Magnetization steps of spins 1 on a ring of 5 diamonds

All 15 sites have spin s = 1. H = Σ J Sᵢ·Sⱼ over 25 bonds:
J = 3 on 2–3, 5–6, 8–9, 11–12, 14–15
J = 1 on 1–2, 1–3, 1–14, 1–15, 2–4, 3–4, 4–5, 4–6, 5–7, 6–7, 7–8, 7–9, 8–10, 9–10, 10–11, 10–12, 11–13, 12–13, 13–14, 13–15
Bound the lowest energy E(S) of each total spin. With M the total Sᶻ, which M are provably the ground state's in H − hM?

Bounds on E(S) are rounded outwards (lower ones down, upper ones up). Gaps, steps and percentages come from the printed numbers.

The polarized state has E(15) = 20×1 + 5×3 = 35. A magnon Σ uᵢS⁻ᵢ lowers this by ε if εuᵢ = Σⱼ J sⱼ(uᵢ − uⱼ). Here Σⱼ J sⱼ is 4 on {1,4,7,10,13} and 5 on {2,3,5,6,8,9,11,12,14,15}, which leads to ε(ε − 6)(ε − 8)⁵(ε⁴ − 12ε³ + 46ε² − 60ε + 20)² = 0. The largest ε is 8 (5-fold). With each spin split into 2s spins 1/2, magnons are bosons whose hard cores and SᶻSᶻ repulsion (J > 0) only raise the energy, so E(15 − k) ≥ 35 − 8k, and ε is the saturation field. A mode with this ε has u = 1 on {2} and −1 on {3}, and 0 elsewhere. Others live on {5,6}, {8,9}, {11,12} and {14,15}. No bond joins these sets, so the bound is attained for k ≤ 5, and M jumps by at least 5 at h = 8.

For S = 5, split H − 2M into solvable pieces and their symmetry images, whose minima add up to a lower bound. S(A) sums the spins on the sites A, and a ⊗ b → c gives the sizes of two spins and of their sum. M′ is a piece's own M:
  S₂·S₃ is least at 1 ⊗ 1 → 0: −2; likewise S₅·S₆, S₈·S₉, S₁₁·S₁₂ and S₁₄·S₁₅
  0.5 S(1,2,3)² − M′ is least at spin 0: 0.5×0 − 1×0 = 0 [10 images]
Bonds in several pieces get their full J: 3×1 = 3 on 2–3 (and bonds equivalent by symmetry). The pieces' fields total 2×1 = 2 on every site. Subtract the squares' s(s+1) terms, 30. The sum is −5×2 − 30 = −40, so at M = S, E(S) ≥ −40 + 2S.

A moment bound minimizes ⟨H⟩ requiring only ⟨O†O⟩ ≥ 0 for spin polynomials O of a given degree (at degree 3, scalars and vectors on connected sites), and that S² acts as S(S+1) in the moments used. From degree 2 it also uses two facts about a sector's lowest state: ⟨[H, Sᵢ·Sⱼ×Sₖ]⟩ = 0, and ⟨[O, [H, O]]⟩ ≥ 0 for O = Σ c Sᵢ·Sⱼ. At S = 5 the sizes are 8 (<0.1 s), 184 (0.2 s) and 449 (0.4 s) moments. Certified bounds on E(S), with the pieces retuned for each S:
S | multiplets | magnons ≥ | pieces ≥ | degree 1 ≥ | degree 2 ≥ | degree 3 ≥ | trial ≤
14 | 14 | 27.000 | 27.000 | 7.506 | 25.799 | 26.953 | 27.000
13 | 105 | 19.000 | 19.000 | 0.521 | 17.199 | 18.922 | 19.000
12 | 545 | 11.000 | 11.000 | −5.864 | 9.199 | 10.919 | 11.000
11 | 2170 | 3.000 | 3.000 | −11.649 | 1.799 | 2.947 | 3.000
10 | 6993 | −5.000 | −5.000 | −16.833 | −5.001 | −5.001 | −5.000
9 | 18,837 | −13.000 | −10.000 | −21.417 | −11.201 | −10.059 | −9.999
8 | 43,290 | −21.000 | −15.000 | −25.401 | −16.801 | −15.085 | −14.999
7 | 85,995 | −29.000 | −20.000 | −28.784 | −21.801 | −20.073 | −19.999
6 | 148,785 | −37.000 | −25.000 | −31.566 | −26.200 | −25.027 | −24.999
5 | 224,796 | −45.000 | −30.000 | −33.746 | −30.001 | −30.001 | −29.999
4 | 295,659 | −53.000 | −32.000 | −35.325 | −31.203 | −30.001 | −29.999
3 | 334,425 | −61.000 | −34.000 | −36.299 | −31.753 | −30.001 | −29.999
2 | 315,420 | −69.000 | −36.000 | −36.665 | −31.715 | −30.001 | −29.999
1 | 227,475 | −77.000 | −38.000 | −36.401 | −31.545 | −30.001 | −29.999
0 | 83,097 | −85.000 | −40.000 | −35.001 | −31.386 | −30.001 | −29.999

Relative to the spectrum's width, about 35 + 29.999 = 64.999, the worst gaps to the trial energies are 85% for magnons (at S = 0), 15% for pieces (at S = 0), 30% for degree 1 (at S = 14), 2.8% for degree 2 (at S = 7) and 0.13% for degree 3 (at S = 8).

M = S is lowest wherever its trial energy − hS is below the lower bound − hS′ of every other spin S′. That proves these steps below saturation:
  M = 5 between h = −29.999 + 30.001 = 0.002 and −25 + 29.999 = 4.999
  M = 10 between h = −5 + 10 = 5 and 3 + 5 = 8
The widest of these, at 1/3 of the full M, spans 62% of the saturation field. The table leaves M = 0, 1, 2, 3, 4, 6, 7, 8 and 9 undecided.